At which order in the interaction does each density-matrix bound fail? 2-pyrone (C₅H₄O₂), (8e, 8o)

The model geometry is planar Cs, with these bond lengths in Å: C1–O1 1.20; C1–C2 1.45; C1–O2 1.39; C2–C3 1.35; C3–C4 1.42; C4–C5 1.35; C5–O2 1.33; C2–H1 1.08; C3–H2 1.08; C4–H3 1.08; C5–H4 1.08. Angles: C4–C3–C2 120°, C1–C2–C3 121°, C5–C4–C3 118°, O1–C1–C2 126°, H2–C3–C2 121°, H1–C2–C3 123°, H3–C4–C3 121°, H4–C5–C4 124°. H is the Coulomb Hamiltonian of 8 electrons in the 8 active orbitals of a ¹A′ CASSCF/6-31G solution, with 21 inner orbitals (18 a′, 3 a″) kept full. The orbitals listed are the canonical Hartree–Fock orbitals of this H. This finite model is defined by its integrals in double precision, and its lower bounds say nothing about the continuum.

Orbitals (Cs labels; main atomic weights):
1 (a′): σ(C2–C3); C3 2p 22%, C3 2s 21%, C2 2s 21%
2 (a′): σ(C2–H1, C3–H2); C3 2p 29%, H2 1s 28%, H1 1s 16%
3 (a′): σ(C2–C3, C2–H1); C2 2p 44%, C3 2p 26%
4 (a″): π(C2–C3); C2 2p 53%, C3 2p 40%
5 (a″): π*(C2–C3); C3 2p 52%, C2 2p 41%
6 (a′): σ*(C2–H1, C3–H2); H2 1s 34%, H1 1s 23%, C3 2p 14%
7 (a′): σ*(C–C, C–H); H1 1s 28%, C2 2s 20%, H2 1s 18%
8 (a′): σ*(C2–C3); C2 2p 35%, C3 2p 33%, C3 2s 11%

The determinant Φ with occupations |22220000⟩ lies at −341.2170 hartree. E is H's lowest singlet eigenvalue, in millihartree (mEh) from there, and −E will be called the correlation energy. Now let F be Φ's Fock operator and H(λ) = F + λ(H − F), with integrals again in double precision. E(λ) is its lowest singlet eigenvalue minus ⟨Φ|H(λ)|Φ⟩. How do the lower bounds on E(λ)/λ² depend on λ?

Energy bounds are rounded outwards (lower ones down, upper ones up). The gaps and percentages that follow come from the printed numbers.

⟨H⟩ is linear in the one- and two-electron density matrices (the moments), so its minimum under conditions that every state obeys is a lower bound, here certified in interval arithmetic. The minimizing moments are called the optimum. With annihilators a, occupations n = a†a and their total N, ⟨B†B⟩ ≥ 0 for any linear combination B of monomials aa (D), a†a† (Q) or a†a (G). For aaa (T1) or a†aa (T2), the three-electron terms cancel in ⟨B†B + BB†⟩ ≥ 0. The moments are spin-invariant, and obey the sum rules ⟨X(N − 8)⟩ = ⟨XS_z⟩ = 0 for X = 1 or a†a.

The orbital energies are −925, −672, −644, −421, 226, 641, 722, 884 mEh. As λ → 0, E/λ² tends to the MP2 energy. In it, moving electrons i,j → a,b gives −c(x² + y² − xy)/Δ, with the repulsion integrals x = (i,a|j,b) and y = (i,b|j,a), the rise Δ in orbital energies, and c = 1, 2 or 4 orderings of the indices. The largest terms are:
4,4 → 5,5: (4,5|4,5) = 134, so −134²/1294 = −13.9
3,4 → 5,8: (3,5|4,8) = 8 and (3,8|4,5) = 83, so −4×(8² + 83² − 8×83)/2175 = −11.6
1,4 → 5,8: (1,5|4,8) = −17 and (1,8|4,5) = −64, so −4×(17² + 64² − 17×64)/2456 = −5.4
1,4 → 5,7: (1,5|4,7) = 22 and (1,7|4,5) = 60, so −4×(22² + 60² − 22×60)/2294 = −4.8
2,3 → 6,7: (2,6|3,7) = −44 and (2,7|3,6) = −63, so −4×(44² + 63² − 44×63)/2679 = −4.7
1,2 → 6,7: (1,6|2,7) = −50 and (1,7|2,6) = −51, so −4×(50² + 51² − 50×51)/2960 = −3.4
3,3 → 8,8: (3,8|3,8) = 92, so −92²/3056 = −2.8
From unrounded integrals, all terms add up to −71.84 (uncertified).

Bounds on E/λ², from above by the numerically exact full-CI state Ψ, with each gap as a share of that correlation energy. Pauli caps each spin orbital at one electron, and – was not solved.
λ | weight of Φ | upper | D+Pauli | DQ | DG | DQG | DQG+T1 | DQG+T1+T2
1/32 | 0.99997 | −72.302 | −54017 (74610%) | −331 (358%) | −80.45 (11%) | −77.11 (6.6%) | −73.274 (1.3%) | –
1/16 | 0.99987 | −72.769 | −27487 (37673%) | −333 (358%) | −81.02 (11%) | −77.65 (6.7%) | −73.737 (1.3%) | –
1/8 | 0.9995 | −73.7316 | −14242 (19216%) | −335 (354%) | −82.19 (11%) | −78.76 (6.8%) | −74.697 (1.3%) | −73.7326 (0.0014%)
1/4 | 0.9977 | −75.7761 | −7664 (10014%) | −342 (351%) | −84.73 (12%) | −81.17 (7.1%) | −76.764 (1.3%) | −75.7816 (0.0073%)
1/2 | 0.9894 | −80.4480 | −4491 (5482%) | −358 (345%) | −90.64 (13%) | −86.84 (7.9%) | −81.615 (1.5%) | −80.4820 (0.042%)
1 | 0.940 | −93.445 | −2882 (2984%) | −652 (598%) | −107.32 (15%) | −103.19 (10%) | −95.71 (2.4%) | −93.692 (0.26%)
2 | 0.301 | −169.741 | −1920 (1031%) | −1610 (849%) | −190.7 (12%) | −184.89 (8.9%) | −175.58 (3.4%) | −171.046 (0.77%)
−1/2 | 0.9931 | −65.4912 | −6345 (9588%) | −348 (431%) | −72.53 (11%) | −69.82 (6.6%) | −66.729 (1.9%) | −65.5049 (0.021%)
−1 | 0.977 | −60.4812 | −3688 (5998%) | −433 (616%) | −67.24 (11%) | −65.02 (7.5%) | −62.218 (2.9%) | −60.5615 (0.13%)
seconds at λ = 1 | – | – | 0.09 | 0.1 | 0.2 | 0.2 | 0.5 | 4.0

If a gap in E goes as λᵖ, then doubling λ multiplies the gap in E/λ² by 2ᵖ⁻².
conditions | λ | p
D+Pauli | 1/32 to 1/16 | 2 + log₂(27414.231/53944.698) = 1.0
DQ | 1/32 to 1/16 | 2 + log₂(260.231/258.698) = 2.0
DG | 1/32 to 1/16 | 2 + log₂(8.251/8.148) = 2.0
DQG | 1/32 to 1/16 | 2 + log₂(4.881/4.808) = 2.0
DQG+T1 | 1/32 to 1/16 | 2 + log₂(0.968/0.972) = 2.0
DQG+T1+T2 | 1/4 to 1/2 | 2 + log₂(0.0340/0.0055) = 4.6
To judge by these couplings: D+Pauli fails already at first order; DQ, DG, DQG and DQG+T1 get the second-order (MP2) term wrong; DQG+T1+T2 has an error that falls much faster than λ².

An eigenvalue is the least value of a condition's mean square over B with coefficients of norm 1. These are uncertified, like the moments below (– if above −10⁻⁵).
λ | 1/8 | 1/4 | 1/2 | 1 | 2 | −1/2 | −1
G at the DQ optimum | −0.013 | −0.052 | −0.20 | −3.0 | −3.0 | −0.21 | −0.87
T1 at the DQG optimum | −0.00004 | −0.00018 | −0.00081 | −0.0047 | −0.051 | −0.00049 | −0.0019
T2 at the DQG optimum | −0.00007 | −0.00028 | −0.0012 | −0.0068 | −0.082 | −0.00097 | −0.0029

At λ = 1/4, the DQ optimum violates G, for example on orbitals 5 [π*(C2–C3)] and 8 [σ*(C2–C3)]. For B = a†₅↑a₈↑, B†B = (1−n₅↑)n₈↑ = n₈↑ − n₅↑n₈↑ has the mean 0.0004 in Ψ, but −0.0017 in that optimum.

At λ = 1/4, the DQG optimum violates T1, for example on orbitals 3 [σ(C2–C3, C2–H1)], 6 [σ*(C2–H1, C3–H2)] and 8 [σ*(C2–C3)]. For B = a₈↑a₆↑a₃↑ (braces are anticommutators), {B†, B} = n₃↑n₆↑n₈↑ + (1−n₃↑)(1−n₆↑)(1−n₈↑) = 1 − n₃↑ − n₆↑ − n₈↑ + n₃↑n₆↑ + n₃↑n₈↑ + n₆↑n₈↑ has the mean 0.00007 in Ψ, but −0.00005 in that optimum.

At λ = 1/4, the DQG optimum violates T2, for example on orbitals 2 [σ(C2–H1, C3–H2)], 3 [σ(C2–C3, C2–H1)] and 8 [σ*(C2–C3)]. Take B₁ = a†₃↓a₈↑a₃↑ and B₂ = a†₂↓a₈↑a₃↑.
rounded mean of | Ψ | DQG
{B₁†, B₁} = n₃↑(1−n₃↓)n₈↑ + (1−n₃↑)n₃↓(1−n₈↑) = n₃↓ − n₃↑n₃↓ + n₃↑n₈↑ − n₃↓n₈↑ | 0.00013 | 0.00000
{B₂†, B₂} = (1−n₂↓)n₃↑n₈↑ + n₂↓(1−n₃↑)(1−n₈↑) | 0.00012 | −0.00001
{B₁†, B₂} = −[n₃↑n₈↑ − (1−n₃↑)(1−n₈↑)]a†₂↓a₃↓ = (1 − n₃↑ − n₈↑)a†₂↓a₃↓ | 0.00004 | 0.00004
The last column's −0.00001 for B₂ is already impossible, and the cross term makes it worse. For B = B₁ − B₂, ⟨B†B + BB†⟩ = 0.00000 − 0.00001 − 2×0.00004 = −0.00009, against 0.00017 in Ψ.

At λ = 2, the DQ optimum violates G, for example on orbitals 1 [σ(C2–C3)], 4 [π(C2–C3)] and 6 [σ*(C2–H1, C3–H2)]. Take B₁ = a†₆↑a₄↑ and B₂ = a†₁↑a₄↑.
rounded mean of | Ψ | DQ
B₁†B₁ = n₄↑(1−n₆↑) = n₄↑ − n₄↑n₆↑ | 0.469 | −0.189
B₂†B₂ = (1−n₁↑)n₄↑ = n₄↑ − n₁↑n₄↑ | 0.077 | −0.191
B₁†B₂ = −n₄↑a†₁↑a₆↑ | 0.011 | −0.690
The last column's −0.191 for B₂ is already impossible, and the cross term makes it worse. For B = B₁ + B₂, ⟨B†B⟩ = −0.189 − 0.191 − 2×0.690 = −1.760, against 0.568 in Ψ.

At λ = −1, the DG optimum violates Q, for example on orbitals 2 [σ(C2–H1, C3–H2)], 4 [π(C2–C3)] and 5 [π*(C2–C3)]. Take B₁ = a†₅↑a†₅↓, B₂ = a†₄↑a†₄↓ and B₃ = a†₂↑a†₂↓.
rounded mean of | Ψ | DG
B₁†B₁ = (1−n₅↑)(1−n₅↓) = 1 − n₅↑ − n₅↓ + n₅↑n₅↓ | 0.9842 | 0.9838
B₂†B₂ = (1−n₄↑)(1−n₄↓) = 1 − n₄↑ − n₄↓ + n₄↑n₄↓ | 0.0066 | 0.0069
B₃†B₃ = (1−n₂↑)(1−n₂↓) = 1 − n₂↑ − n₂↓ + n₂↑n₂↓ | 0.0015 | 0.0030
B₁†B₂ = a₅↓a₅↑a†₄↑a†₄↓ = a†₄↑a†₄↓a₅↓a₅↑ | 0.0796 | 0.0848
B₁†B₃ = a₅↓a₅↑a†₂↑a†₂↓ = a†₂↑a†₂↓a₅↓a₅↑ | 0.0126 | 0.0279
B₂†B₃ = a₄↓a₄↑a†₂↑a†₂↓ = a†₂↑a†₂↓a₄↓a₄↑ | 0.0014 | −0.0011
For B = B₁ − 7B₂ − 5B₃, the last column gives ⟨B†B⟩ = 0.9838 + 49×0.0069 + 25×0.0030 − 14×0.0848 − 10×0.0279 − 70×0.0011 = −0.1463, against 0.2027 in Ψ.

The DQ gap is 40 times the DG gap with repulsion (λ = 1), and 55 times it with attraction (λ = −1).